A sum of squares for the transverse-field Ising model on a triangle with three tails

Each site has a spin ½ with Pauli matrices X, Y, Z, and a string is a product of these. Enclose the lowest eigenvalue E₀ of
  (a) H = Z₁Z₂ + Z₁Z₃ − Z₁Z₄ + Z₂Z₃ − Z₂Z₅ − Z₃Z₆ − 2X₁ − 2X₂ − 2X₃ − 4X₄ − 4X₅ − 4X₆
  (b) H = 4Z₁Z₂ + 4Z₁Z₃ + 4Z₁Z₄ + 4Z₂Z₃ + 4Z₂Z₅ + 4Z₃Z₆ − X₁ − X₂ − X₃ − X₄ − X₅ − X₆
  (c) H = −2Z₁Z₂ − 2Z₁Z₃ − 2Z₁Z₄ − 2Z₂Z₃ − 2Z₂Z₅ − 2Z₃Z₆ − X₁ − X₂ − X₃ − X₄ − X₅ − X₆

Bounds are rounded outwards (lower ones down, upper ones up). Unless stated otherwise, percentages come from the rounded numbers as printed.

(a) Giving each term its own lowest eigenvalue, E₀ ≥ −24. The aim is to write the energy as a constant plus squares A†A, whose means cannot be negative. H is unchanged by the site permutations (1 2 3)(4 5 6) and (1 2)(4 5). Average the ground state over the group that these generate, and write ≃ between operators that then have equal means. Then H ≃ 3Z₁Z₂ − 3Z₁Z₄ − 6X₁ − 12X₄. In A†A, two strings with real coefficients leave a cross term only if they commute, and a relative factor i reverses that. Take
  A₁ = 4 − Z₂Z₅ − 4X₅
    A₁² = 33 − 8Z₂Z₅ − 32X₅ ≃ 33 − 8Z₁Z₄ − 32X₄
  A₂ = 4Z₁ + Z₂ + Z₃ − 4iY₁
    A₂†A₂ = 34 + 8Z₁Z₂ + 8Z₁Z₃ − 32X₁ + 2Z₂Z₃ ≃ 34 + 18Z₁Z₂ − 32X₁
Let W = 9A₁² + 4A₂†A₂, and compare it with the energy term by term:
operator | coefficient in W | in 24H
Z₁Z₂ | 4·18 = 72 | 72
Z₁Z₄ | 9·(−8) = −72 | −72
X₁ | 4·(−32) = −128 | −144
X₄ | 9·(−32) = −288 | −288
1 | 9·33 + 4·34 = 433 | 0
So 24H ≃ W − 433 − 16X₁. As ⟨W⟩ ≥ 0 and no string's mean exceeds 1 in size, E₀ ≥ (−433 − 16)/24 = −449/24 ≥ −18.7084.

For an upper bound, take these blocks side by side (unnormalized, with Z = 1 on ↑):
  5|↑↑↑⟩ + 4|↑↑↓⟩ + 5|↑↓↑⟩ + 6|↑↓↓⟩ + 6|↓↑↑⟩ + 5|↓↑↓⟩ + 4|↓↓↑⟩ + 5|↓↓↓⟩ on sites 1, 3 and 6, with ⟨X₁⟩ = ⟨X₆⟩ = 50/51, ⟨Z₁⟩ = ⟨Z₃⟩ = 0, ⟨X₃⟩ = 49/51, ⟨Z₁Z₃⟩ = −10/51, ⟨Z₃Z₆⟩ = 10/51
  5|↑↑⟩ + 4|↑↓⟩ + 4|↓↑⟩ + 5|↓↓⟩ on sites 2 and 5, with ⟨X₂⟩ = ⟨X₅⟩ = 40/41, ⟨Z₂⟩ = 0, ⟨Z₂Z₅⟩ = 9/41
  |↑⟩ + |↓⟩ on site 4, with ⟨X₄⟩ = 1, ⟨Z₄⟩ = 0
A term's mean is the product of its parts' means in the blocks. This gives ⟨H⟩ = −10/51 − 9/41 − 10/51 − 2·(50/51) − 2·(40/41) − 2·(49/51) − 4 − 4·(40/41) − 4·(50/51) ≤ −18.2692.

Hence −18.7084 ≤ E₀ ≤ −18.2692, a gap of 2.4% of the trial energy's depth below the spectrum's mean (at 0). Numerically (uncertified) E₀ ≈ −18.5447, so the upper bound has 63% of the slack. Of the unrounded lower bound's slack in the ground state, in shares rounded to add up, the squares in turn hold 26%, 53%, and the leftover terms 21%.

(b) Term by term, E₀ ≥ −30. Average as before. Then H ≃ 12Z₁Z₂ + 12Z₁Z₄ − 3X₁ − 3X₄. Take
  A₁ = 1 + Z₁Z₂ + Z₁Z₃ + Z₂Z₃
    A₁² = 4 + 4Z₁Z₂ + 4Z₁Z₃ + 4Z₂Z₃ ≃ 4 + 12Z₁Z₂
  A₂ = 9 + 8Z₂Z₅ − 2X₂ − 2X₅
    A₂² = 153 + 144Z₂Z₅ − 36X₂ − 36X₅ + 8X₂X₅ ≃ 153 + 144Z₁Z₄ − 36X₁ − 36X₄ + 8X₁X₄
Let W = 12A₁² + A₂²:
operator | in W | in 12H
Z₁Z₂ | 12·12 = 144 | 144
Z₁Z₄ | 144 | 144
X₁ | −36 | −36
X₄ | −36 | −36
X₁X₄ | 8 | 0
1 | 12·4 + 153 = 201 | 0
So 12H ≃ W − 201 − 8X₁X₄. Thus E₀ ≥ (−201 − 8)/12 = −209/12 ≥ −17.4167.

For an upper bound, take these blocks side by side:
  6|↓↑⟩ + |↓↓⟩ on sites 1 and 4, with ⟨X₁⟩ = 0, ⟨Z₁⟩ = −1, ⟨X₄⟩ = 12/37, ⟨Z₁Z₄⟩ = −35/37
  |↑↑⟩ + 6|↑↓⟩ on sites 2 and 5, with ⟨X₂⟩ = 0, ⟨Z₂⟩ = 1, ⟨X₅⟩ = 12/37, ⟨Z₂Z₅⟩ = −35/37
  |↑↑⟩ + 4|↑↓⟩ + 4|↓↑⟩ + |↓↓⟩ on sites 3 and 6, with ⟨X₃⟩ = ⟨X₆⟩ = 8/17, ⟨Z₃⟩ = 0, ⟨Z₃Z₆⟩ = −15/17
This gives ⟨H⟩ = 4·(−1) + 4·(−35/37) + 4·(−35/37) + 4·(−15/17) − 8/17 − 12/37 − 12/37 − 8/17 ≤ −16.6868.

Hence −17.4167 ≤ E₀ ≤ −16.6868, a gap of 4.4% of the trial energy's depth below the spectrum's mean (at 0). Numerically E₀ ≈ −17.1150, so the upper bound has 59% of the slack. The squares hold 13%, 20%, and the leftover terms 67%.

(c) Term by term, E₀ ≥ −18. Average as before. Then H ≃ −6Z₁Z₂ − 6Z₁Z₄ − 3X₁ − 3X₄. Take
  A₁ = 6 − 3X₅ + iY₂Z₃ − iY₂Z₅ − 3Z₁Z₅ − 2Z₃Z₅
    A₁†A₁ = 60 − 36X₅ − 36Z₁Z₅ − 26Z₃Z₅ + 6Y₂Y₅ + 12Z₁Z₃ ≃ 60 − 36X₄ − 62Z₁Z₅ + 6Y₁Y₄ + 12Z₁Z₂
  A₂ = 8 − 8Z₁Z₂ − 2Z₁Z₄ − 4X₁ − iY₁Z₄ + 2Z₂Z₄
    A₂†A₂ = 153 − 136Z₁Z₂ − 72Z₁Z₄ − 60X₁ + 64Z₂Z₄ ≃ 153 − 136Z₁Z₂ − 72Z₁Z₄ − 60X₁ + 64Z₁Z₅
  A₃ = 6Z₂ − 6Z₅ − iY₂ + 3iY₅
    A₃†A₃ = 82 − 72Z₂Z₅ − 12X₂ − 36X₅ − 6Y₂Y₅ ≃ 82 − 72Z₁Z₄ − 12X₁ − 36X₄ − 6Y₁Y₄
Let W = A₁†A₁ + A₂†A₂ + A₃†A₃:
operator | in W | in 24H
Z₁Z₂ | 12 − 136 = −124 | −144
Z₁Z₄ | −72 − 72 = −144 | −144
X₁ | −60 − 12 = −72 | −72
X₄ | −36 − 36 = −72 | −72
Z₁Z₅ | −62 + 64 = 2 | 0
Y₁Y₄ | 6 − 6 = 0 | 0
1 | 60 + 153 + 82 = 295 | 0
So 24H ≃ W − 295 − 20Z₁Z₂ − 2Z₁Z₅. Thus E₀ ≥ (−295 − 20 − 2)/24 = −317/24 ≥ −13.2084.

For an upper bound, take these blocks side by side:
  7|↑⟩ + |↓⟩ on site 1, with ⟨X₁⟩ = 7/25, ⟨Z₁⟩ = 24/25
  7|↑⟩ + |↓⟩ on site 2, with ⟨X₂⟩ = 7/25, ⟨Z₂⟩ = 24/25
  7|↑⟩ + |↓⟩ on site 3, with ⟨X₃⟩ = 7/25, ⟨Z₃⟩ = 24/25
  4|↑⟩ + |↓⟩ on site 4, with ⟨X₄⟩ = 8/17, ⟨Z₄⟩ = 15/17
  4|↑⟩ + |↓⟩ on site 5, with ⟨X₅⟩ = 8/17, ⟨Z₅⟩ = 15/17
  4|↑⟩ + |↓⟩ on site 6, with ⟨X₆⟩ = 8/17, ⟨Z₆⟩ = 15/17
This gives ⟨H⟩ = −2·(24/25)·(24/25) − 2·(24/25)·(24/25) − 2·(24/25)·(15/17) − 2·(24/25)·(24/25) − 2·(24/25)·(15/17) − 2·(24/25)·(15/17) − 7/25 − 7/25 − 7/25 − 8/17 − 8/17 − 8/17 ≤ −12.8637.

Hence −13.2084 ≤ E₀ ≤ −12.8637, a gap of 2.7% of the trial energy's depth below the spectrum's mean (at 0). Numerically E₀ ≈ −12.9847, so the lower bound has 65% of the slack. The squares hold 12%, 62%, 8%, and the leftover terms 18%.